Raising a lower bound a few operators at a time: one C–O σ bond and three lone pairs of methyl hypochlorite with its C–O bond stretched to 3.40 Å

Methyl hypochlorite (CH₃ClO, SMILES COCl), with its C–O bond stretched from 1.40 to 3.40 Å. Its heavy atoms lie in the xy plane. We keep 8 electrons in 5 localized RHF/cc-pVDZ orbitals, and freeze the other 26. Filled in the mean field: 1 = s(O), 2 = pz(O), 3 = p(Cl), 4 = σ(C–O). Empty: 5 = σ*(C–O).

Let a_p and b_p remove an up and a down electron from orbital p, and E_pq = a_p†a_q + b_p†b_q. Then H = Σ h_pq E_pq + ½ Σ (pq|rs) (E_pq E_rs − δ_qr E_ps) is defined by these rounded integrals, with h_pq = h_qp and (pq|rs) = (qp|rs) = (rs|pq). Any others are set to zero. That can drop small repulsion integrals, apart from their mean field, which we add to h. With that and the rounding, this H is only a model of the active space. Energies are in millihartree.
h11 = −4861, h22 = −4258, h33 = −2459, h44 = −3678, h55 = −1978, h13 = 10, h14 = −41, h15 = 7, h34 = −255, h35 = −108, h45 = 1021
(11|11) = 825, (11|22) = 751, (11|33) = 259, (11|44) = 620, (11|55) = 284, (22|22) = 779, (22|33) = 273, (22|44) = 583, (22|55) = 272, (33|33) = 496, (33|44) = 252, (33|55) = 186, (44|44) = 556, (44|55) = 322, (55|55) = 474
(12|12) = 145, (14|14) = 110, (15|15) = 28, (24|24) = 30, (25|25) = 8, (34|34) = 8, (35|35) = 30, (45|45) = 138
(11|14) = −15, (11|15) = 5, (11|34) = 33, (11|35) = 5, (11|45) = −219, (22|34) = 35, (22|35) = 8, (22|45) = −201, (33|14) = −2, (33|15) = 2, (33|34) = 19, (33|35) = 71, (33|45) = −45, (44|14) = 16, (44|15) = −8, (44|34) = 24, (44|35) = −9, (44|45) = −152, (55|14) = 13, (55|15) = −9, (55|34) = −20, (55|35) = −62, (55|45) = 74
(12|24) = 6, (12|25) = −2, (13|14) = 4, (13|15) = −2, (14|15) = −56, (14|34) = −2, (14|35) = −3, (14|45) = 2, (15|35) = 2, (23|24) = 2, (24|25) = −15, (34|35) = 9, (34|45) = −26, (35|45) = −30

E₀ is the lowest energy of this finite-basis H for N↑ = 4 up and N↓ = 4 down electrons. Write u_p = a_p†a_p and d_p = b_p†b_p for the occupations. ⟨H⟩ is linear in the moments, the expectation values of normal-ordered products, which make up the reduced density matrices (RDMs). As H is real, we can take the state to be real, so that a product and its adjoint have the same moment. We also average every state over exchanging up and down, so that ⟨d1⟩ = ⟨u1⟩ and so on. Minimizing ⟨H⟩ over all values of the moments that meet a chosen set of necessary conditions is a semidefinite program, and gives a lower bound (the variational 2-RDM method, or bootstrap).

The N-representability conditions that we impose are:
- Sum rules: ⟨(N↑ − 4)X⟩ = ⟨(N↓ − 4)X⟩ = 0, where X is 1, a_p†a_q or b_p†b_q.
- Box bounds: a product of occupations has a moment between 0 and 1, and any other moment is within ±0.5.
- ⟨A†A⟩ ≥ 0 for each single operator A that is a product of one or two creators or annihilators.
- The square O†O has ⟨O†O⟩ ≥ 0 for every real combination O of the operators in a chosen basis, so that their moment matrix ⟨A†B⟩ is positive semidefinite. It has a block for each way of changing N↑ and N↓, up to exchanging them: a†a (with b†b and 1), a†b, aa, ba, a†a†, a†b†, a and a†. Complete blocks give the P (pair), Q (hole pair) and G (particle–hole) conditions. With only two holes, Q alone would already be exact.

This H is small enough to diagonalize, so we do that first. To make a trial state, we take the main kets of the exact lowest state, and optimize and round their amplitudes. This trial state, which we don't normalize, gives an upper bound. In its kets, pq creates the singlet pair a_p†b_q† + a_q†b_p†, and pp creates a_p†b_p†.
ψ = 50|11 22 33 44⟩ − 23|11 22 33 55⟩ + 17|11 22 33 45⟩ − 9|11 22 34 55⟩ − 6|11 22 35 44⟩ − 4|11 22 44 55⟩ − |14 22 33 55⟩
Its energy is U ≈ −17567.000, and its correlation energy, counted from its first ket, is 77. The orbitals hold 2.00, 2.00, 1.93, 1.53 and 0.54 electrons. By the gap we mean U minus the lower bound, and by a gain or loss a rise or fall of the lower bound. We also solve with complete blocks beforehand, and use that bound and E₀ to judge our progress and decide when to stop.

We start with these operators in the basis:
Complete blocks: a†a†
The bound is then −20836.

At each step we look for single operators or small groups that would rule out the current minimizer, and shortlist them, mainly by cheap estimates that use ψ. We try each candidate by solving again, and keep the one that raises the bound most per operator. Those that we show or work through are picked afterwards: the winner, and a sample that favours large gains and violations. Choices are made before rounding, and ties or very near ties are broken arbitrarily. Gains, losses and computed bounds follow from the rounded gaps, so a very small gain or loss shows as zero. Moments, matrix entries, weights and other diagnostics are each rounded from unrounded values, so they can disagree in the last digits, or show as zero when small. Numbers are computed in floating point unless they are called proved. Proved bounds are rounded outwards, and the windows between them come from the printed numbers, as do percentages. By the minimizer we mean the optimal moments, taken near their analytic centre if they aren't unique.

In tables, O combines the new operators, and perhaps some already in the basis, so that its square has a negative average at the minimizer.

Steps 1 to 7, showing only what we keep:
step | gap | add | O | ⟨O†O⟩ | in ψ | gain
1 | 3269 | a4†b5, a5†b5 | a4†b5 − a5†b5 | −1.0 | 0.01 | 422
2 | 2847 | a3†b5 | a3†b5 + 0.8 a4†b5 | −0.68 | 0.026 | 228
3 | 2619 | a3†b4 | a3†b4 + 0.8 a4†b5 | −0.68 | 0.17 | 224
4 | 2395 | a3†b3 | a3†b5 − 0.8 a3†b3 | −0.79 | 0.035 | 211
5 | 2184 | a4†b4 | a4†b4 + 0.9 a3†b5 − 0.7 a3†b3 | −1.3 | 0.22 | 169
6 | 2015 | a1†b1 | a1†b1 − 0.7 a4†b4 + 0.7 a4†b5 | −1.4 | 0.22 | 262
7 | 1753 | a2†b2 | a1†b1 − a2†b2 | −1.0 | <0.01 | 217

The dual solution is a certificate: it writes ⟨H⟩ as the bound plus nonnegative terms, such as weighted squares. A term's slack is its value in ψ, so the slacks add up to the gap and show where the bound, or ψ, falls short. In a tight certificate, an operator's square can therefore have a large weight only if the operator nearly annihilates ψ. A certificate's split into squares isn't unique, so squares that we quote in different places can come from different splits.

Step 8. The gap is 1536. We try 15 candidates, and show 6.
Slack in each block or other part of the certificate, leaving out any that rounds to zero: box bounds 1073, single operators 309, a†b 154.
The off-diagonal moments that lower the minimizer's energy most, relative to ψ, are ⟨a4†a5⟩ = −0.27 (0.10 in ψ; coefficient 4084 in ⟨H⟩, counting every term with this moment), ⟨a3†a4⟩ = 0.49 (0.09 in ψ; coefficient −1020 in ⟨H⟩) and ⟨d1a4†a5⟩ = 0.5 (0.10 in ψ; coefficient −876 in ⟨H⟩).
add | O | ⟨O†O⟩ | in ψ | gain
a2†a1, b1†b2 | a2†a1 + b1†b2 | −1.0 | <0.01 | 145
a1†b4 | a1†b4 − a2†b2 | −1.0 | 0 | 46
a1†b5 | a1†b5 + a2†b2 | −1.0 | <0.01 | 41
a4†b3 | a4†b3 + 0.8 a4†b5 | −0.83 | 0.38 | 154
a5†b4 | a3†b5 + a5†b4 | −0.52 | 0.45 | 132
a1†b1†, a2†b2† | a1†b1† + a2†b2† | −1.0 | 0 | 145
We keep a4†b3, which moves an electron from p(Cl) to σ(C–O) and flips its spin.

Step 9. The gap is 1382. We try 14 candidates, and show 8.
(a) The minimizer has ⟨a1†b1†b2a2⟩ = −0.5 (0.00 in ψ; coefficient 290 in ⟨H⟩), ⟨u1⟩ = 1.00, ⟨u2⟩ = 1.00 and ⟨u1d2⟩ = 1.00. For O = a1†b2 − a2†b1,
⟨O†O⟩ = [⟨u2⟩ − ⟨u1d2⟩] + [⟨u1⟩ − ⟨u1d2⟩] + 2⟨a1†b1†b2a2⟩ = 0.00 + 0.00 − 1.00 = −1.00, against less than 0.01 in ψ.
Adding a1†b2 and a2†b1 would constrain ⟨a1†b1†b2a2⟩, whose box-bound term has slack 145. They gain 145, though neither helps alone.
(b) The minimizer has ⟨a3†b4†b5a5⟩ = 0.5 (0.12 in ψ; coefficient −120 in ⟨H⟩), ⟨u4d5⟩ = 0.5 (0.11 in ψ), ⟨u3d5⟩ = 0.5 (0.24 in ψ), ⟨u4⟩ = 0.64 and ⟨u5⟩ = 0.71. For O = a5†b4 + 0.9 a3†b5,
⟨O†O⟩ = [⟨u4⟩ − ⟨u4d5⟩] + 0.81[⟨u5⟩ − ⟨u3d5⟩] − 1.8⟨a3†b4†b5a5⟩ = 0.14 + 0.17 − 0.90 = −0.59, against 0.47 in ψ.
Adding a5†b4 would constrain ⟨a4†b4†b5a5⟩, ⟨d4a4†a5⟩ and ⟨a3†b4†b5a5⟩, whose box-bound terms have slack 56 + 54 + 46 = 156. It gains 158.
Gains from other candidates: a1†a4, b4†b1 and b5†b1 → 219; a2†a1 and b1†b2 → 145; a1†b5 → 47; a5†b1 → 32; a5†b3 → 80; a1†b1† and a2†b2† → 145.
We keep a5†b4, which moves an electron from σ(C–O) to σ*(C–O) and flips its spin.

Step 10. The gap is 1224. We try 13 candidates, and show 10.
Terms with most slack, taking at most one from each block: the square of a5†b4 + 0.78 a4†b3 − 0.57 a4†b4 + 0.15 a4†b5 + … with weight 299 has 358; 290(0.5 + ⟨a1†b1†b2a2⟩) has 145; 224(0.5 − ⟨a1†b1†b5a4⟩) has 112.
(a) The minimizer has ⟨d4a1†a5⟩ = 0.5 (0.00 in ψ; coefficient −32 in ⟨H⟩) and ⟨d4a1†a4⟩ = −0.5 (0.00 in ψ; coefficient 64 in ⟨H⟩). For A = a4†b1, B = a4†b5 and C = a4†b4,
⟨A†A⟩ = ⟨u1⟩ − ⟨u1d4⟩ = 0.32
⟨A†B⟩ = ⟨a1†a5⟩ − ⟨d4a1†a5⟩ = −0.62, ⟨B†B⟩ = ⟨u5⟩ − ⟨u4d5⟩ = 0.19
⟨A†C⟩ = ⟨a1†a4⟩ − ⟨d4a1†a4⟩ = 0.62, ⟨B†C⟩ = ⟨a4†a5⟩ − ⟨d4a4†a5⟩ = 0.23, ⟨C†C⟩ = ⟨u4⟩ − ⟨u4d4⟩ = 0.30
So O = A + 0.9B − 0.8C has ⟨O†O⟩ = −1.8, against 0.57 in ψ.
Adding a4†b1 would constrain ⟨d1a1†a4⟩, ⟨d4a1†a5⟩, ⟨d4a1†a4⟩, ⟨a1†b2†b4a2⟩ and 3 more, whose box-bound terms have slack 47 + 16 + 14 + 12 + 13 = 102. It gains 95.
(b) The minimizer has ⟨a1†b1†b2a2⟩ = −0.5 (0.00 in ψ; coefficient 290 in ⟨H⟩), ⟨u1⟩ = 1.00, ⟨u2⟩ = 0.99 and ⟨u1u2⟩ = 0.99. For O = a2†a1 + b1†b2,
⟨O†O⟩ = [⟨u1⟩ − ⟨u1u2⟩] + [⟨u2⟩ − ⟨u1u2⟩] + 2⟨a1†b1†b2a2⟩ = 0.01 + 0.00 − 1.00 = −0.99, against less than 0.01 in ψ.
Adding a2†a1 and b1†b2 would constrain ⟨a1†b1†b2a2⟩, whose box-bound term has slack 145. They gain 143.
Gains from other candidates: a1†a2 and b2†b1 → 143; a1†b2 and a2†b1 → 143; a1†b5 → 46; a3†b1 → 34; a5†b1 → 48; a5†b3 → 20; a1†b1† and a2†b2† → 145; a1†b5†, a2†b2† and a4†b5† → 47.
We keep a4†b1, which moves an electron from s(O) to σ(C–O) and flips its spin.

Step 11. The gap is 1129. We try 14 candidates, and show 9.
Slack by part: box bounds 689, single operators 47, a†b 393.
(a) The minimizer has ⟨d1a1†a5⟩ = −0.5 (0.00 in ψ; coefficient 20 in ⟨H⟩), ⟨a1†a5⟩ = 0.28 (0.00 in ψ; coefficient 28 in ⟨H⟩), ⟨u5⟩ = 0.69 (0.27 in ψ), ⟨u1⟩ = 1.00, ⟨u1d1⟩ = 1.00 and ⟨u1d5⟩ = 0.69. For O = a1†b1† + a1†b5†,
⟨O†O⟩ = [1 − 2⟨u1⟩ + ⟨u1d1⟩] + [1 − ⟨u1⟩ − ⟨u5⟩ + ⟨u1d5⟩] + 2[⟨d1a1†a5⟩ − ⟨a1†a5⟩] = 0.00 + 0.00 − 1.56 = −1.56, against 0 in ψ.
Adding a1†b1† and a1†b5† would constrain ⟨d1a1†a5⟩, whose box-bound term has slack 5. They gain 8. The new minimizer satisfies this square mainly by moving ⟨d1a1†a5⟩ from −0.5 to 0.15.
(b) For O = a1†b1 − a1†b5,
⟨O†O⟩ = [⟨u1⟩ − ⟨u1d1⟩] + [⟨u5⟩ − ⟨u1d5⟩] − 2[⟨a1†a5⟩ − ⟨d1a1†a5⟩] = 0.00 + 0.00 − 1.56 = −1.56, against less than 0.01 in ψ.
Adding a1†b5 would constrain ⟨a1†b1†b5a4⟩, ⟨d5a1†a5⟩, ⟨d5a1†a4⟩, ⟨a1†b3†b5a4⟩ and 3 more, whose box-bound terms have slack 112 + 22 + 13 + 6 + 13 = 166. It gains 165.
(c) The minimizer has ⟨a1†b1†b2a2⟩ = −0.5 (0.00 in ψ; coefficient 290 in ⟨H⟩), ⟨u2⟩ = 0.99 and ⟨u2d2⟩ = 0.99. For O = a1†b1† + a2†b2†,
⟨O†O⟩ = [1 − 2⟨u1⟩ + ⟨u1d1⟩] + [1 − 2⟨u2⟩ + ⟨u2d2⟩] + 2⟨a1†b1†b2a2⟩ = 0.00 + 0.01 − 1.00 = −0.99, against 0 in ψ.
Adding a1†b1† and a2†b2† would constrain ⟨a1†b1†b2a2⟩, whose box-bound term has slack 145. They gain 145.
Gains from other candidates: a1†a2 and b2†b1 → 144; a2†a1 and b1†b2 → 144; a1†b4 → 141; a5†b1 → 63; a5†b3 → 21; a1†b1† and a5†b1† → 8.
We keep a1†b5, which moves an electron from σ*(C–O) to s(O) and flips its spin. Since a1†b5 puts an electron into the nearly full s(O), it nearly annihilates ψ, and its square averages to only 0.0003 there. The new certificate has a1†b5 in the square of a1†b5 + 0.07 a4†b1 + …, with weight 1546, and its cross terms with a1†b5 supply all of the coefficient −224 of ⟨a1†b1†b5a4⟩ in ⟨H⟩.

Step 12. The gap is 964. We try 13 candidates, and show 10.
(a) The minimizer has ⟨a1†b1†b5a3⟩ = 0.5 (0.00 in ψ; coefficient −8 in ⟨H⟩), ⟨d1a1†a3⟩ = −0.5 (0.00 in ψ; coefficient 0 in ⟨H⟩), ⟨u1d5⟩ = 0.68 (0.27 in ψ), ⟨u1⟩ = 1.00, ⟨u5⟩ = 0.69, ⟨u1d1⟩ = 1.00, ⟨u1d3⟩ = 0.64, ⟨a1†a5⟩ = −0.04 and ⟨d1a1†a5⟩ = −0.04. For O = a3†b1 − 0.9 a1†b1 + 0.9 a1†b5,
⟨O†O⟩ = [⟨u1⟩ − ⟨u1d3⟩] + 0.81[⟨u1⟩ − ⟨u1d1⟩] + 0.81[⟨u5⟩ − ⟨u1d5⟩] + 1.8⟨d1a1†a3⟩ − 1.8⟨a1†b1†b5a3⟩ − 1.62[⟨a1†a5⟩ − ⟨d1a1†a5⟩] = 0.36 + 0.00 + 0.01 − 0.90 − 0.90 + 0.00 = −1.43, against 0.03 in ψ.
Adding a3†b1 would constrain ⟨d3a1†a4⟩, ⟨d1a1†a3⟩, ⟨d3a1†a3⟩, ⟨a1†b5†b3a4⟩ and 5 more, whose box-bound terms have slack 17 + 7 + 7 + 6 + 16 = 53. It gains 38.
(b) The minimizer has ⟨d1a4†a5⟩ = 0.5 (0.10 in ψ; coefficient −876 in ⟨H⟩), ⟨u4⟩ = 0.68, ⟨u1d4⟩ = 0.68 and ⟨a4†a5⟩ = 0.00. For O = a1†b4 + a1†b5,
⟨O†O⟩ = [⟨u4⟩ − ⟨u1d4⟩] + [⟨u5⟩ − ⟨u1d5⟩] + 2[⟨a4†a5⟩ − ⟨d1a4†a5⟩] = 0.00 + 0.01 − 1.00 = −0.99, against less than 0.01 in ψ.
Adding a1†b4 would constrain ⟨a1†b1†b4a4⟩ and ⟨d1a4†a5⟩, whose box-bound terms have slack 110 + 28 = 138. It gains 222.
Gains from other candidates: a1†a2 and b2†b1 → 143; a2†a1 and b1†b2 → 143; a1†b3 → 54; a5†b3 → 26; a1†b1† and a2†b2† → 145; a1†b1†, a2†b2† and a3†b4† → 157; a1†b1† and a4†b4† → 110; a2†b2†, a3†b4† and a5†b1† → 14.
We keep a1†b4, which moves an electron from σ(C–O) to s(O) and flips its spin. Since a1†b4 puts an electron into the nearly full s(O), it nearly annihilates ψ, and its square averages to about 0 there. The new certificate has a1†b4 in the square of a1†b4 + 0.27 a1†b5 − 0.14 a4†b1 − 0.06 a1†b1 + …, with weight 762, and its cross terms with a1†b4 supply −418 of the coefficient −876 of ⟨d1a4†a5⟩ in ⟨H⟩.

Step 13. The gap is 742. We try 13 candidates, and show 8.
Slack by part: box bounds 471, single operators 78, a†b 193.
(a) The minimizer has ⟨a1†b1†b5a5⟩ = −0.5 (0.00 in ψ; coefficient 56 in ⟨H⟩), ⟨u1d5⟩ = 0.66 (0.27 in ψ), ⟨u1⟩ = 0.99 and ⟨u5⟩ = 0.67. For O = a1†b5 − 0.7 a5†b1,
⟨O†O⟩ = [⟨u5⟩ − ⟨u1d5⟩] + 0.49[⟨u1⟩ − ⟨u1d5⟩] + 1.4⟨a1†b1†b5a5⟩ = 0.01 + 0.16 − 0.70 = −0.53, against 0.36 in ψ.
Adding a5†b1 would constrain ⟨a1†b1†b5a5⟩ and ⟨a1†b3†b5a5⟩, whose box-bound terms have slack 28 + 4 = 32. It gains 39.
(b) The minimizer has ⟨a1†b5†b3a4⟩ = 0.5 (0.00 in ψ; coefficient −12 in ⟨H⟩) and ⟨a1†b5†b3a5⟩ = −0.5 (0.00 in ψ; coefficient 8 in ⟨H⟩). For A = a3†b1, B = a5†b4 and C = a5†b5,
⟨A†A⟩ = ⟨u1⟩ − ⟨u1d3⟩ = 0.28
⟨A†B⟩ = −⟨a1†b5†b3a4⟩ = −0.5, ⟨B†B⟩ = ⟨u4⟩ − ⟨u4d5⟩ = 0.14
⟨A†C⟩ = −⟨a1†b5†b3a5⟩ = 0.5, ⟨B†C⟩ = ⟨a4†a5⟩ − ⟨d5a4†a5⟩ = 0.21, ⟨C†C⟩ = ⟨u5⟩ − ⟨u5d5⟩ = 0.33
So O = A + 0.9B − 0.8C has ⟨O†O⟩ = −1.4, against 0.30 in ψ.
Adding a3†b1 would constrain ⟨a1†b1†b4a3⟩, ⟨a1†b5†b3a4⟩, ⟨d3a1†a5⟩, ⟨a1†b1†b5a3⟩ and 4 more, whose box-bound terms have slack 8 + 6 + 4 + 4 + 15 = 37. It gains 35.
(c) The minimizer has ⟨a1†b3†b5a5⟩ = −0.5 (0.00 in ψ; coefficient 8 in ⟨H⟩), ⟨u3⟩ = 0.70 and ⟨u3d5⟩ = 0.5. For O = a1†b5 − 0.8 a5†b3,
⟨O†O⟩ = [⟨u5⟩ − ⟨u1d5⟩] + 0.64[⟨u3⟩ − ⟨u3d5⟩] + 1.6⟨a1†b3†b5a5⟩ = 0.01 + 0.13 − 0.80 = −0.66, against 0.46 in ψ.
Adding a5†b3 would constrain ⟨a3†b3†b5a5⟩ and ⟨a1†b3†b5a5⟩, whose box-bound terms have slack 27 + 4 = 31. It gains 37.
Gains from other candidates: a1†a2 and b2†b1 → 139; a2†a1, a2†a4 and b1†b2 → 151; a2†a1 and b1†b2 → 139; a1†b3 → 32; a2†b4† and a2†b5† → 260.
We keep a2†b4† and a2†b5†.

Step 14. The gap is 482. We try 16 candidates, and show 8.
Slack by part: box bounds 335, single operators 36, a†b 111.
Terms with most slack: 290(0.5 + ⟨a1†b1†b2a2⟩) has 145; the square of a5†b4 + 0.66 a3†b5 + 0.64 a2†b2 + 0.44 a3†b4 + … with weight 83 has 73; 60(0.5 + ⟨a2†b2†b4a4⟩) has 30.
(a) The minimizer has ⟨d3a1†a5⟩ = −0.5 (0.00 in ψ; coefficient 8 in ⟨H⟩), ⟨a1†b5†b3a5⟩ = −0.5 (0.00 in ψ; coefficient 8 in ⟨H⟩), ⟨u1⟩ = 0.96, ⟨u5⟩ = 0.76, ⟨u1d3⟩ = 0.82, ⟨u3d5⟩ = 0.58, ⟨u5d5⟩ = 0.52, ⟨a1†a5⟩ = −0.01 and ⟨d5a3†a5⟩ = 0.20. For O = a3†b1 − 0.8 a3†b5 − 0.8 a5†b5,
⟨O†O⟩ = [⟨u1⟩ − ⟨u1d3⟩] + 0.64[⟨u5⟩ − ⟨u3d5⟩] + 0.64[⟨u5⟩ − ⟨u5d5⟩] − 1.6[⟨a1†a5⟩ − ⟨d3a1†a5⟩] + 1.6⟨a1†b5†b3a5⟩ − 1.28⟨d5a3†a5⟩ = 0.14 + 0.12 + 0.15 − 0.78 − 0.80 − 0.26 = −1.43, against 0.05 in ψ.
Adding a3†b1 would constrain ⟨a1†b1†b4a3⟩, ⟨a1†b5†b3a4⟩, ⟨d3a1†a5⟩, ⟨a1†b1†b5a3⟩ and 4 more, whose box-bound terms have slack 8 + 6 + 4 + 4 + 15 = 37. It gains 37.
(b) The minimizer has ⟨a1†b1†b2a2⟩ = −0.5 (0.00 in ψ; coefficient 290 in ⟨H⟩) and ⟨u2d2⟩ = 0.42 (1.00 in ψ). For A = a1†b1† and B = a2†b2†,
⟨A†A⟩ = 1 − 2⟨u1⟩ + ⟨u1d1⟩ = 0
⟨A†B⟩ = ⟨a1†b1†b2a2⟩ = −0.5, ⟨B†B⟩ = 1 − 2⟨u2⟩ + ⟨u2d2⟩ = 0
So O = A + B has ⟨O†O⟩ = −1.0, against 0 in ψ.
Adding a1†b1† and a2†b2† would constrain ⟨a1†b1†b2a2⟩, whose box-bound term has slack 145. They gain 145, though neither helps alone.
Gains from other candidates: a1†a2 and b2†b1 → 109; a1†b3 → 33; a5†b1 → 38; a5†b3 → 24; a2†b1† → 6; a3†b2† → 6.
We keep a1†b1† and a2†b2†. The new certificate has a1†b1† in the square of a1†b1† + 0.26 a2†b2†, with weight 566, and its cross terms with a1†b1† supply all of the coefficient 290 of ⟨a1†b1†b2a2⟩ in ⟨H⟩.

Step 15. The gap is 337. We try 31 candidates, and show 8.
add | O | ⟨O†O⟩ | in ψ | gain
a5†a1, b1†b5 | b1†b5 + 0.8 a5†a1 | −0.60 | 0.47 | 22
a1†b3 | a1†b3 + 0.7 a4†b5 − 0.7 a5†b5 | −1.4 | 0.01 | 33
a3†b1 | a3†b1 − 0.8 a3†b5 − 0.8 a5†b5 | −1.4 | 0.05 | 37
a2†b3† | a2†b3† + 0.9 a2†b4† | −0.77 | 0 | 9
a3†b2† | a3†b2† + 0.5 a2†b5† | −0.11 | 0 | 6
a4†b4† | a2†b2† + 0.9 a4†b4† | −0.84 | 0.11 | 56
a4†b5† | a2†b2† − a4†b5† | −1.0 | 0.07 | 56
a5†b4† | a2†b2† − a5†b4† | −1.0 | 0.07 | 56
We keep a4†b4†, which puts a pair into σ(C–O).

Step 16. The gap is 281.0. We try 31 candidates, and show 11.
Slack by part: box bounds 160, single operators 40, a†b 77, a†b† 4.
Terms with most slack: the square of a3†b5 + a5†b4 + 0.81 a3†b4 + 0.81 a2†b2 + … with weight 49 has 53; the square of a5†b5† with weight 52 has 34.
(a) The minimizer has ⟨a2†b2†b5a5⟩ = −0.5 (0.00 in ψ; coefficient 16 in ⟨H⟩) and ⟨u5⟩ = 0.75 (0.27 in ψ). For A = a2†b2† and B = a5†b5†,
⟨A†A⟩ = 1 − 2⟨u2⟩ + ⟨u2d2⟩ = 0
⟨A†B⟩ = ⟨a2†b2†b5a5⟩ = −0.5, ⟨B†B⟩ = 1 − 2⟨u5⟩ + ⟨u5d5⟩ = 0
So O = A + B has ⟨O†O⟩ = −1.0, against 0.65 in ψ.
Adding a5†b5† would constrain ⟨a1†b1†b5a5⟩ and ⟨a2†b2†b5a5⟩, whose box-bound terms have slack 28 + 8 = 36. It gains 85.2.
(b) The minimizer has ⟨a2†b2†b5a4⟩ = 0.5 (0.00 in ψ; coefficient −60 in ⟨H⟩) and ⟨u2d2⟩ = 0.41 (1.00 in ψ). For A = a2†b2† and B = a5†b4†,
⟨A†A⟩ = 1 − 2⟨u2⟩ + ⟨u2d2⟩ = 0
⟨A†B⟩ = ⟨a2†b2†b5a4⟩ = 0.5, ⟨B†B⟩ = 1 − ⟨u4⟩ − ⟨u5⟩ + ⟨u4d5⟩ = 0
So O = A − B has ⟨O†O⟩ = −1.0, against 0.07 in ψ.
Adding a5†b4† would constrain ⟨a2†b2†b5a4⟩, whose box-bound term has slack 30. It gains 54.6.
Gains from other candidates: a1†a5 and b5†b1 → 23.3; a5†a1 and b1†b5 → 23.3; a1†b3 → 33.3; a3†b1 → 35.4; a1†b2† → 6.6; a3†b4†, a4†b3† and a5†b1† → 27.9; a3†b5† → 10.2; a4†b5† → 54.6; a5†b1† → 8.6.
We keep a5†b5†, which puts a pair into σ*(C–O). To see why a4†b4† and a5†b5† go together, note that a4†b4†|11 22 33 55⟩ = a5†b5†|11 22 33 44⟩. These kets have amplitudes −23 and 50 in ψ, so they cancel in a4†b4† + 0.46 a5†b5†. Its square averages to 0 in ψ, against 0.14 for a4†b4† alone. The new certificate has a5†b5† in the square of a4†b4† + 0.84 a5†b5† + 0.18 a1†b1† + 0.05 a2†b2†, with weight 188, and its cross terms with a5†b5† supply all of the coefficient 56 of ⟨a1†b1†b5a5⟩ in ⟨H⟩.

Steps 17 to 25, showing only what we keep:
step | gap | add | O | ⟨O†O⟩ | in ψ | gain
17 | 195.8 | a4†b5† | a2†b2† − 0.9 a4†b5† | −0.80 | 0.061 | 39.6
18 | 156.2 | a3†b1 | a3†b1 + 0.7 a1†b5 − 0.7 a3†b5 | −1.3 | 0.04 | 36.1
19 | 120.1 | a5†b3 | a1†b5 − 0.7 a5†b3 | −0.47 | 0.35 | 33.2
20 | 86.9 | a5†b3† | a5†b3† − 0.7 a5†b5† | −0.19 | 0.22 | 25.3
21 | 61.6 | a4†b1† | a2†b2† + a4†b1† | −1.0 | <0.01 | 16.5
22 | 45.1 | a4†b3† | a2†b2† + a4†b3† | −1.0 | 0.02 | 13.1
23 | 32.0 | a1†b4† | a1†b4† + a4†b1† | −0.089 | 0.0010 | 11.1
24 | 20.90 | a5†b4† | a4†b4† − 0.8 a4†b5† − 0.8 a5†b4† | −0.067 | 0.0046 | 6.99
25 | 13.91 | a1†b5† | a1†b5† − a2†b2† | −1.0 | 0 | 6.84

With 28 operators added, the bound is −17574.07 and the gap is 7.07. We stop here to keep the program small.

Gains from completing one block: a†a → 5.86; a†b → 5.86; aa → 0.00; ba → 0.05; a†b† → 5.86.
Completing every block, which gives all of P, Q and G, would leave a gap of 1.208. Adding the T1 and T2 conditions as well, ⟨O†O + OO†⟩ ≥ 0 for every cubic O, would leave 1.208.

To see which of the first 18 choices still matter, we take each out of the final basis in turn:
operators | gain when added | loss if removed now
a4†b5, a5†b5 | 422 | 151.4
a3†b5 | 228 | 258.8
a3†b4 | 224 | 29.0
a3†b3 | 211 | 224.6
a4†b4 | 169 | 38.8
a1†b1 | 262 | 184.9
a2†b2 | 217 | 232.9
a4†b3 | 154 | 22.36
a5†b4 | 158 | 2.78
a4†b1 | 95 | 3.52
a1†b5 | 165 | 13.96
a1†b4 | 222 | 10.06
a2†b4†, a2†b5† | 260 | 148.5
a1†b1†, a2†b2† | 145 | 266.6
a4†b4† | 56 | 59.5
a5†b5† | 85.2 | 43.5
a4†b5† | 39.6 | 10.43
a3†b1 | 36.1 | 11.05

Call an orbital full if it holds over 1.5 electrons in ψ, empty if under 0.5, and otherwise half-full. This is what the bound loses when a whole class of operators is taken out of the basis, leaving aside the constant and any linear operators:
takes electrons from | puts them into | operators | loss
full | full | 9 | 582
half-full | full | 3 | 278.2
full | half-full | 2 | 34.2
half-full | half-full | 1 | 109.7
– | full, full | 13 | 795
– | full, half-full | 9 | 660
– | half-full, half-full | 1 | 43.5

The sum-of-squares certificate for the conditions that we chose, rounded to rational numbers and verified in exact arithmetic, proves E₀ ≥ −17574.07. These are some of its main squares:
weight | operator | slack
804 | a3†b5 + 0.28 a3†b4 − 0.18 a3†b3 + 0.15 a5†b5 + … | 0.1
516 | a4†b4† − 0.43 a5†b4† − 0.33 a4†b5† + 0.18 a5†b5† + … | 0.02
373 | a1†b4† + 0.24 a4†b5† + 0.22 a5†b4† + 0.14 a5†b5† + … | 0.0002
306 | a1†b1 − 0.47 a2†b2 + 0.26 a4†b4 + 0.14 a5†b4 + … | 0.1
154 | a3†b3 + 0.4 a4†b3 + 0.08 a4†b5 − 0.05 a5†b5 + … | 0.05
138 | a4†b5 + 0.47 a2†b2 + 0.43 a3†b4 − 0.32 a5†b4 + … | 0.1
The operator a3†b3 + 0.4 a4†b3 puts an electron into the combination of orbitals φ3 + 0.4φ4 (where φ_p is orbital p), which already holds 1.00 up electrons. So its square averages to only 0.00022 in ψ, against 0.030 for a3†b3 alone.

With the trial state, we have proved −17574.07 ≤ E₀ ≤ −17566.99, a window of 7.08, or 9.2% of ψ's correlation energy. Our earlier diagonalization gave E₀ ≈ −17568.21, so the lower bound is off by 5.86 and the upper by 1.22.